The 4pπ level of CH⁶⁺ at R = 4 bohr

An electron in ℝ³ has H = −½Δ − 6/r_A − 1/r_B in atomic units, with A and B fixed 4 apart. In ξ = (r_A+r_B)/4 and η = (r_B−r_A)/4, 4pπ has axial angular momentum m = 1, 2 nodes in ξ and no node in η. We enclose the 4pπ eigenvalue E.

Bounds are rounded outwards (lower ones down, upper ones up). Gaps and percentages come from the printed numbers, unless stated otherwise.

At R = 0 the level is the 4p state of charge 7, at −49/32. At large R, 4pπ becomes A's n = 4 parabolic state with n₁ = 2, n₂ = 0, at −9/8.

With E = −(1/8)p², 2r_Ar_B(H−E) splits into
X = −∂(ξ²−1)∂ + 1/(ξ²−1) + p²(ξ²−1) − 28ξ on ξ > 1 and Y = −∂(1−η²)∂ + 1/(1−η²) + p²(1−η²) − 20η on |η| < 1.
Let α be X's third eigenvalue, and β Y's lowest. Both grow with p, and they cancel at the p of 4pπ. So any p and λ with α ≥ λ ≥ −β prove E ≥ −(1/8)p², and the reverse inequalities prove the reverse.

For a lower bound take p = 3.22 and λ = 3.5, and put ν = 28/2p = 100/23 and x = 6.44(ξ−1). Expand in Laguerre functions, f = √x e^(−x/2) Σ cₖLₖ⁽¹⁾(x), whose squared norms go as the binomials C(k+1,1). X is the diagonal 12.88(k+1) − ν(ν−1) − 28, plus D†D with D = x d/dx + x/2 − 77/23, minus 3.22/(x+12.88). D†D is a sum of squares that link neighbouring k. The last term is −1/4 plus more squares, since f²x/(x+12.88) is the minimum of (f−d)² + xd²/12.88 over a second series d with coefficients dₖ. Dropping the squares that reach k ≥ 4 can only lower X − 3.5. It leaves a diagonal tail ≥ 18.0 and this form, exact in the proof and rounded here:
−33.43c₀² − 41.09c₁² − 23.00c₂² + 20.86c₃² + (2.848c₀ + 2c₁)² + 2(1.848c₁ + 3c₂)² + 3(0.8478c₂ + 4c₃)² + 0.25(c₀ − d₀)² + 0.5(c₁ − d₁)² + 0.75(c₂ − d₂)² + (c₃ − d₃)² + 0.03882(d₀ − d₁)² + 0.1165(d₁ − d₂)² + 0.2329(d₂ − d₃)².
Gaussian elimination, here and below on the exact form, gives the pivots 0.289 (d₀), −25.3 (c₀), 0.650 (d₁), −28.9 (c₁), 1.08 (d₂), 1.59 (c₂), 1.16 (d₃), 4.95 (c₃). Each negative one counts an eigenvalue under λ, and with 2 negative pivots, α ≥ 3.5.

On series Σ (2l+1)uₗPₗ⁽¹⁾(η) of associated Legendre functions, Y + 3.5 has the form Σ C(l+1,2)[(2l+1)(l²+l−16.5)uₗ² + 20(l+2)(uₗ−uₗ₊₁)² + 10.3684(l+2)(l+3)(uₗ−uₗ₊₂)²/(2l+3)]. Dropping the squares that reach l ≥ 7 leaves a tail ≥ 39.5 and this symmetric 6×6 band matrix:
l | diagonal | to l+1 | to l+2 | pivot
1 | 41.38 | −60 | −24.88 | 41.4
2 | 231.4 | −240 | −88.87 | 144
3 | 883.3 | −600 | −207.4 | 340
4 | 2600 | −1200 | −395.9 | 804
5 | 5735 | −2100 | – | 2142
6 | 9457 | – | – | 5275
With no negative pivot, β ≥ −3.5 and E ≥ −(1/8)(3.22)² ≥ −1.297.

For an upper bound keep every square, but set the coefficients with k ≥ 4 or l ≥ 7 to zero, which can only raise α and β. At p = 3.2, λ = 3.2 and ν = 35/8, X − 3.2 gives
−33.42c₀² − 41.23c₁² − 23.45c₂² + 19.94c₃² + (2.875c₀ + 2c₁)² + 2(1.875c₁ + 3c₂)² + 3(0.875c₂ + 4c₃)² + 4(−0.125c₃)² + 0.25(c₀ − d₀)² + 0.5(c₁ − d₁)² + 0.75(c₂ − d₂)² + (c₃ − d₃)² + 0.03906(d₀ − d₁)² + 0.1172(d₁ − d₂)² + 0.2344(d₂ − d₃)² + 0.3906d₃²,
with pivots 0.289 (d₀), −25.1 (c₀), 0.651 (d₁), −28.8 (c₁), 1.08 (d₂), 1.43 (c₂), 1.55 (d₃), −8.33 (c₃), so α < 3.2. Y + 3.2 gives Σ C(l+1,2)[(2l+1)(l²+l−16.8)uₗ² + 20(l+2)(uₗ−uₗ₊₁)² + 10.24(l+2)(l+3)(uₗ−uₗ₊₂)²/(2l+3)], which is about −54 at (u₁, u₂, u₃, u₄, u₅, u₆) = (29, 17, 8, 3, 1, 0). So β < −3.2 and E < −1.280.

Keeping N Laguerre and L Legendre terms, and tuning p, gives these bounds on E. The spreads are the distances between the two bounds on α, and on β, at the true p.
N | L | α spread | β spread | lower | upper | gap/(−E) | time
0 | 0 | – | – | −2.45 | none | – | 5 ms
4 | 2 | 0.0005 | 17 | −1.85 | −1.11 | 58% | 6 ms
4 | 4 | 0.0005 | 3 | −1.42 | −1.27 | 12% | 10 ms
4 | 6 | 0.0005 | 0.09 | −1.2888 | −1.2855 | 0.26% | 8 ms
4 | 8 | 0.0005 | 0.0005 | −1.285838 | −1.285799 | 0.0030% | 7 ms
5 | 10 | 8×10⁻⁶ | 1×10⁻⁶ | −1.28580983 | −1.28580947 | 2.8×10⁻⁵% | 8 ms
6 | 12 | 3×10⁻⁷ | 1×10⁻⁹ | −1.285809620 | −1.285809609 | 8.6×10⁻⁷% | 8 ms
The first row, with no squares, solves 12p + 14/p − 196/p² = 46.25. With long cuts but one whole group of squares omitted, the bound is −1.56 without D†D (21% too low), −1.55 without 20(1−η) (21% too low), −1.49 without p²(1−η²) (16% too low) and −1.2882 without the differences of the dₖ (0.19% too low).

Uncertified, the eigenfunctions of X and Y for 4pπ have ⟨ξ⟩ = 1.860, ⟨ξ²⟩ = 3.997, ⟨η⟩ = 0.755 and ⟨η²⟩ = 0.599. So ⟨1/r_A⟩ = (1/2)(1.860 + 0.755)/(3.997 − 0.599) = 0.385, ⟨1/r_B⟩ = (1/2)(1.860 − 0.755)/(3.997 − 0.599) = 0.163. Their unrounded values give ⟨−½Δ⟩ = 1.18 and, by the virial theorem, dE/dR = 0.025.

Changing B's charge at R = 4, cuts that reach a gap of 0.01% before rounding give:
Z_B | p | N | L | E
0 | 3.0 | 5 | 8 | [−1.1251, −1.1249]
0.25 | 3.1 | 4 | 8 | [−1.1650, −1.1648]
0.5 | 3.1 | 4 | 8 | [−1.2051, −1.2049]
0.75 | 3.2 | 4 | 8 | [−1.2454, −1.2452]
1 | 3.2 | 4 | 8 | [−1.2859, −1.2857]
1.25 | 3.3 | 4 | 8 | [−1.3266, −1.3265]
1.5 | 3.3 | 4 | 8 | [−1.3676, −1.3674]